A lower bound worked in full for formaldonitrone (H₂CNHO) with its H1–C–N–O dihedral at 90°, (4e, 3o)

The model geometry is planar Cs, with these bond lengths in Å: C–N 1.30; N–O 1.24; C–H1 1.08; C–H2 1.08; N–H3 1.03. Angles: O–N–C 129°, H1–C–N 118°, H2–C–N 118°, H3–N–C 115°. Dihedral: H1–C–N–O 0°. From there the two halves turn rigidly about C–N, until the dihedral H1–C–N–O is 90°. H is the Coulomb Hamiltonian of 4 electrons in the 3 natural orbitals of a singlet CASSCF/cc-pVDZ solution, with 10 inner orbitals kept full.

Orbitals (main atomic weights):
1: mixed; O 2p 46%, N 2p 43%
2: mixed; C 2p 48%, O 2p 35%
3: π*(N–O); C 2p 47%, O 2p 35%

With E_pq = Σ_σ a†_pσ a_qσ, and leaving out the constant energy of the nuclei and inner orbitals, H = Σ h_pq E_pq + ½ Σ (pq|rs)(E_pq E_rs − δ_qr E_ps). The integrals below, rounded to whole millihartrees (mEh), define this finite model, whose lower bounds say nothing about the continuum. Those not related to them by permutation symmetry are zero.
h₁₁ = −1921, h₂₂ = −1455, h₃₃ = −1440, h₁₂ = −28, h₁₃ = −61, h₂₃ = −183
(11|11) = 546, (22|22) = 420, (33|33) = 421, (11|22) = 410, (11|33) = 418, (22|33) = 417
(12|12) = 37, (13|13) = 67, (23|23) = 151
(11|12) = 4, (11|13) = 29, (11|23) = 110, (12|13) = 42, (12|22) = 10, (12|23) = 26, (12|33) = 12, (13|22) = 15, (13|23) = 54, (13|33) = 17, (22|23) = 13, (23|33) = 15

Enclose its lowest singlet energy E by a trial state and a certificate short enough to check.

Energy bounds are rounded outwards (lower ones down, upper ones up), and floors on eigenvalues are rounded down. Gaps come from the printed energies.

The determinant Φ with occupations |220⟩ has E₀ = 2h₁₁ + 2h₂₂ + (11|11) + (22|22) + 4(11|22) − 2(12|12) = −4220. These orthogonal functions have its spin:
E₃₂²Φ/2, with coupling to Φ (23|23) = 151, lies −2h₂₂ + 2h₃₃ − (22|22) + (33|33) − 4(11|22) + 4(11|33) + 2(12|12) − 2(13|13) = 3 above it
On Φ and these, H − E₀ has the lower triangle [0; 151, 3]. The coefficients 1, −0.99 give E ≤ −4220 − 296.0397/1.9801 ≤ −4369.50. Full CI, which is numerically exact, gives E ≤ −4370.117, so the correlation energy E₀ − E is 150.117 mEh.

On 4 electrons, H is a sum over pairs of K = (h + h′)/3 + v, where h and h′ act on the pair's two electrons and v is their repulsion. A singlet has on average 3 singlet and 3 triplet pairs. Each costs at least K's lowest eigenvalue for its spin (the D condition). The normalized pair 11 has 2×(−1921)/3 + 546 = −734.7, and 12 has (−1921 − 1455)/3 + 410 ± 37. Here are K's blocks, as rounded lower triangles, each with a floor on its eigenvalues that was proved by exact elimination.
Singlet 11, 12, 13, 22, 23, 33: [−734.7; −7.5, −678.3; 12.3, 91.0, −635.3; 37.0, 0.9, 36.8, −550.0; 59.4, 20.7, 56.7, −67.9, −397.0; 67.0, 76.4, −4.7, 151.0, −65.1, −539.0] ≥ −805.5
Triplet 12, 13, 23: [−752.3; 7.0, −769.3; 31.3, −51.3, −699.0] ≥ −805.4
So E ≥ −3×805.5 − 3×805.4 = −4832.7, a gap of 308% of the correlation energy.

Holes give the Q condition. The full shell has the Fock elements F₁₁ = −1921 + 546 + 2×410 − 37 + 2×418 − 67 = 177, F₂₂ = −1455 + 420 + 2×410 − 37 + 2×417 − 151 = 431, F₃₃ = −1440 + 421 + 2×418 − 67 + 2×417 − 151 = 433, F₁₂ = −44, F₁₃ = −11 and F₂₃ = 23, and the energy tr(h + F) = −3775. Its 2 holes have −F for h and the same repulsion, and form one singlet pair.
Singlet 11, 12, 13, 22, 23, 33: [192.00; 67.88, −161.00; 56.57, 129.00, −125.00; 37.00, 76.37, 36.77, −442.00; 59.40, 52.00, 110.00, −14.14, −296.00; 67.00, 76.37, 39.60, 151.00, −11.31, −445.00] ≥ −595.12
So E ≥ −3775 − 595.12 = −4370.12, which is exact but for rounding, since any state of one pair is allowed.